Sturmian bounds for H₆⁵⁺ as an uneven chain

Nuclei 1–6, each of charge 1, are fixed on the z axis at 0, 1.8, 3, 4.2, 5.4 and 7.2. An electron in ℝ³, at distances r₁, …, r₆ from them, has H = −½Δ − 1/r₁ − … − 1/r₆ in atomic units. We enclose its ground energy E.

Bounds are rounded outwards (lower ones down, upper ones up), and the ratios Mv/v up for E's lower bound and down for its upper one. Gaps and percentages of −E come from the printed bounds.

The point group D∞h makes the sites within {1,6}, {2,5} and {3,4} equivalent. The table gives the distances Rᵢⱼ, the potential of the other charges Zⱼ, and ⟨H⟩ (rounded up) in each nucleus's own 1s orbital. Distances, overlaps and matrices are shown rounded, but used unrounded.
site | to 1 | to 2 | to 3 | to 4 | to 5 | to 6 | Σ Zⱼ/Rᵢⱼ | 1s energy
1 | 0 | 1.8 | 3 | 4.2 | 5.4 | 7.2 | 1.45 | −1.90
2 | 1.8 | 0 | 1.2 | 2.4 | 3.6 | 5.4 | 2.27 | −2.54
3 | 3 | 1.2 | 0 | 1.2 | 2.4 | 4.2 | 2.65 | −2.80
Site 3 gives E ≤ −2.80, and merging all 6 units of charge gives E ≥ −18.

In the inner product of −½Δ + k²/2, k/rᵢ = Σₙ Pᵢₙ/n, where Pᵢₙ projects on the n² Sturmians of shell n about site i (hydrogen orbitals, all with exponent k). So H ≥ −k²/2 exactly when K = Σ ZᵢPᵢₙ/n is at most k (Birman–Schwinger). Past shell N, replacing 1/n by 1/(N+1) raises K and gives a lower bound on E, while replacing it by 0 gives an upper bound. As Σₙ Pᵢₙ = 1, either leaves a finite matrix.

For N = 1, K ≤ 3 + ½Σ ZᵢPᵢ₁, and that sum's nonzero eigenvalues are those of Mᵢⱼ = S(Rᵢⱼ)Zⱼ, with the overlap S(R) = (1+kR)e^(−kR). For a positive v, the top one lies between the least and greatest (Mv)ᵢ/vᵢ (Collatz–Wielandt). At k = 3.6, S(1.2) = 0.071, S(1.8) = 0.011, S(2.4) = 0.0017 and the rest are under 0.0005. Here are M, with its columns summed over equivalent sites, and a v:
M | 1,6 | 2,5 | 3,4 | v | Mv/v
1 | 1.000 | 0.011 | <0.001 | 1 | 1.012
2 | 0.011 | 1.000 | 0.072 | 1 | 1.084
3 | <0.001 | 0.072 | 1.071 | 1 | 1.144
So K ≤ 3 + 1.144/2 ≤ 3.6, and E ≥ −6.48.
For the upper bound, K ≥ Σ ZᵢPᵢ₁. At k = 1.7, S(1.2) = 0.395, S(1.8) = 0.190, S(2.4) = 0.086, S(3) = 0.037, S(3.6) = 0.016, S(4.2) = 0.0065, S(5.4) = 0.0010 and the rest are under 0.0005. Here are M, with its columns summed over equivalent sites, and a v:
M | 1,6 | 2,5 | 3,4 | v | Mv/v
1 | 1.000 | 0.191 | 0.044 | 0 | –
2 | 0.191 | 1.016 | 0.481 | 2 | 1.737
3 | 0.044 | 0.481 | 1.395 | 3 | 1.716
So K reaches 1.716 ≥ 1.7, and E ≤ −1.445.

More shells, with k tuned, give these bounds in interval arithmetic. Only functions invariant under D∞h are needed, as the ground state is positive.
N | functions | tail 6/(N+1) | lower | upper | gap/(−E) | time
1 | 3 | 3 | −6.34 | −1.49 | 155% | 20 ms
2 | 9 | 2 | −4.16 | −2.01 | 69% | 10 ms
3 | 18 | 3/2 | −3.55 | −2.43 | 36% | 20 ms
4 | 30 | 6/5 | −3.32 | −2.68 | 20% | 20 ms
6 | 63 | 6/7 | −3.18 | −2.98 | 6.4% | 20 ms
8 | 108 | 2/3 | −3.148 | −3.090 | 1.9% | 30 ms
12 | 234 | 6/13 | −3.138 | −3.124 | 0.45% | 70 ms
16 | 408 | 6/17 | −3.1349 | −3.1296 | 0.17% | 0.1 s
20 | 630 | 2/7 | −3.1340 | −3.1312 | 0.089% | 0.3 s
From N = 12 to 20 the gap falls like N^−3.2. The upper bound passes site 3's −2.80 by N = 6. An uncertified Ritz calculation in 294 Gaussians gives −3.1330.

A cut only misprices the weight beyond it. Here, uncertified, are the N = 20 trial state's weights ⟨Pᵢₙ⟩ in percent, the Gaussians' ⟨1/rᵢ⟩ = −∂E/∂Zᵢ, and the same derivative of the N = 2 lower bound.
site | n=1 | 2 | 3 | 4 | 5 | 6 | 7 | 8 | n>8 | ⟨1/rᵢ⟩ | at N=2
1 | 0.2 | 1.1 | 5.3 | 13.7 | 21.0 | 21.2 | 15.3 | 8.6 | 13.6 | 0.295 | 0.797
2 | 12.2 | 20.8 | 26.7 | 19.9 | 10.6 | 4.5 | 2.0 | 1.0 | 2.3 | 0.650 | 1.06
3 | 44.6 | 30.2 | 17.4 | 4.2 | 2.2 | 0.4 | 0.3 | 0.1 | 0.6 | 1.09 | 1.57
So ⟨−½Δ⟩ ≈ −3.133 + 2×0.295 + 2×0.650 + 2×1.09 ≈ 0.94. Cutting only some sites from 20 shells to 2 drops the lower bound from −3.134 to −3.734 for {1,6} (19% of −E), −3.323 for {2,5} (6.0%) and −3.174 for {3,4} (1.3%).

Taking one nucleus away, with the others fixed, releases its repulsion less the rise in E:
removed | N | new E | repulsion lost | net energy released
1 | 16 | [−2.8549, −2.8515] | [1.4510, 1.4511] | [1.1685, 1.1748]
2 | 16 | [−2.6378, −2.6329] | [2.2685, 2.2686] | [1.7674, 1.7752]
3 | 16 | [−2.3551, −2.3493] | [2.6547, 2.6548] | [1.8700, 1.8787]
Losing nucleus 3 provably releases most among these.